Relaxation rate of a facilitated spin chain with additive rates

In equilibrium the sites of an infinite chain independently hold 0 or 1, with probabilities 1/4 and 3/4. Site i is redrawn at a rate equal to the number of the sets {i − 1, i + 3}, {i + 2, i + 3} and {i − 1, i + 1, i + 2} that hold only 1's. Bound the generator's gap Δ.

All bounds are rounded outwards (lower ones down, upper ones up). The percentage width comes from the printed bounds.

Minus the generator is H = Σhᵢ, where hᵢ = g(1 − average over site i), and the rate g depends on the context, which is written with a dot for that site. A site with 111 on its right is always mobile, so that string can spread to free any site, and only constants are invariant.

On 2 free sites (in parentheses) between fixed ones, the slowest blocks of H are
0(00,01)011 (and 6 more with this spectrum): [[3,−3], [−1,1]]/4, eigenvalues 0, 1
0(00,01,10,11)110: [[3,0,−3,0], [0,3,0,−3], [−1,0,4,−3], [0,−1,−1,2]]/4, eigenvalues 0, 1/2, 1, 3/2
0(00,01,10,11)111: [[6,−3,−3,0], [−1,4,0,−3], [−1,0,10,−9], [0,−1,−3,4]]/4, characteristic polynomial x(x − 1)(2x² − 10x + 11), eigenvalues 0, 1, (5 − √3)/2, (5 + √3)/2
0(10,11)011: [[3,−3], [−1,1]]/2, eigenvalues 0, 2
1(00,01,10,11)011: [[6,−3,−3,0], [−1,4,0,−3], [−1,0,7,−6], [0,−1,−2,3]]/4, eigenvalues 0, 1, 3/2, 5/2
1(00,01,10,11)110: [[6,0,−6,0], [0,9,0,−9], [−2,0,5,−3], [0,−3,−1,4]]/4, characteristic polynomial x(4x − 9)(4x² − 15x + 8), eigenvalues 0, (15 − √97)/8, 9/4, (15 + √97)/8
1(01,10,11)101: [[3,0,−3], [0,3,−3], [−1,−1,2]]/4, eigenvalues 0, 3/4, 5/4

On 3 free sites, the slowest blocks of H are
0(000,001,010,011,100,101,110,111)110: [[3,0,−3,0,0,0,0,0], [0,6,0,−3,0,−3,0,0], [−1,0,4,−3,0,0,0,0], [0,−1,−1,5,0,0,0,−3], [0,0,0,0,6,0,−6,0], [0,−1,0,0,0,10,0,−9], [0,0,0,0,−2,0,5,−3], [0,0,0,−1,0,−3,−1,5]]/4, eigenvalues 0, 0.356, 0.608, 1.05, 1.42, …
0(001,011,101,111)100 (and 1 more with this spectrum): [[3,0,−3,0], [0,3,0,−3], [−1,0,4,−3], [0,−1,−1,2]]/4, eigenvalues 0, 1/2, 1, 3/2
0(001,010,011,101,110,111)101: [[3,0,0,−3,0,0], [0,3,−3,0,0,0], [0,−1,4,0,0,−3], [−1,0,0,4,0,−3], [0,0,0,0,3,−3], [0,0,−1,−1,−1,3]]/4, characteristic polynomial x(x − 1)(16x² − 28x + 9)(16x² − 36x + 15), eigenvalues 0, (7 − √13)/8, (9 − √21)/8, 1, (7 + √13)/8, …

Upper bounds. A test function Σₓe^(ikx)uₓ gives Δ ≤ f/S, its Dirichlet form over its variance, per site. Below, [w] is 1 where the string w occurs and 0 elsewhere. For u = [000000] at k = 0, f sums probability × rate × |change|² over one direction of each move that contributes: 00000(1→0)011 27/262144 × 1/4 × 4; 00000(1→0)111 81/262144 × 1/4 × 1; 10000(1→0)011 81/262144 × 1/4 × 1. S is the Fourier sum of the covariances at all distances, and both come from unrounded values. The best few distinct bounds from each length of string, with k the best multiple of π/2 or π/3 for each u:
u | mean | covariance at distance 0, 1, … | k | S | f | Δ ≤
[0] | 1/4 | 3/16 | 0 | 3/16 | 297/1024 | 99/64
[00] | 1/16 | 15/256, 3/256 | 0 | 21/256 | 189/2048 | 9/8
[01] | 3/16 | 39/256, −9/256 | π | 57/256 | 621/2048 | 207/152
[000] | 1/64 | 63/4096, 15/4096, 3/4096 | 0 | 99/4096 | 189/8192 | 21/22
[100] | 3/64 | 183/4096, −9/4096, −9/4096 | π/3 | 183/4096 | 135/2048 | 90/61
[0000] | 1/256 | 255/65536, 63/65536, 15/65536, 3/65536 | 0 | 417/65536 | 135/32768 | 90/139
[00000] | 1/1024 | 0.000976, 0.000243, 0.0000601, 0.0000143, … | 0 | 1695/1048576 | 135/131072 | 72/113
[000000] | 1/4096 | 0.000244, 0.0000610, 0.0000152, 3.76×10⁻⁶, … | 0 | 6813/16777216 | 135/524288 | 480/757
Optimizing u on 2, 3, 7, 9 sites (2, 4, 64, 256 parameters, 0.4 s) gives Δ ≤ 1.07, 0.859, 0.392, 0.353 at k = 0.

Lower bounds. Let εₘ be the least nonzero level of m consecutive terms with the worst fixed boundary. Terms more than 3 apart commute, so their products are ≥ 0, and ‖h‖ ≤ 3. Squaring the block and adding its translates, as Knabe did, then gives Δ ≥ (mεₘ − 3² × 3)/(m − 3), which no length below makes positive. More flexibly, a semidefinite program makes Σᵢⱼhᵢhⱼ/(m − |i − j|) − γΣhᵢ/m + Y⊗1 − 1⊗Y ≥ 0 on the block, where Y acts on the excited states of m − 1 terms, within each class of strings that they connect. Over all translates Y cancels and only distant products are missing, so H² ≥ γH and Δ ≥ γ.
m | largest matrix | εₘ ≥ | that boundary | unknowns in Y | γ | seconds
4 | 16 | 0.3087 | 0…011 | 196 | fails (≈ −0.094) | 0.09
5 | 32 | 0.2488 | 0…001 | 928 | 0.151 | 0.8
6 | 64 | 0.2472 | 0…001 | 3907 | 0.221 | 13
7 | 128 | 0.2472 | 0…010 | – | not run | 0.07
8 | 256 | 0.2220 | 0…011 | – | not run | 0.3

What mattered at m = 5. Each version of that inequality is limited by a worst block state (uncertified), whose products at distance 0, 1, … add up to about the best γ, in units of its energy. With Y = 0 it has 61, 2, 13, 21, 3% of its energy on successive terms, whereas Y forces equal shares.
version | % of its energy in the leading contexts | products by distance | γ
Y = 0 | 0·111: 52, 1·111: 23, 0·011: 17, 1·011: 7, the rest: 1 | 1.526, 0.040, −0.703, −1.512, 0.008 | none
no products beyond distance 3 | 0·011: 47, 1·001: 32, 1·110: 21, the rest: <1 | 1.002, −0.262, −0.054, −0.717 | none
full | 0·011: 31, 1·111: 18, 0·111: 17, 1·110: 14, the rest: 20 | 1.469, −0.059, −0.490, −0.795, 0.026 | 0.151

So 0.221 ≤ Δ ≤ 0.353, a width of 37% of the upper bound.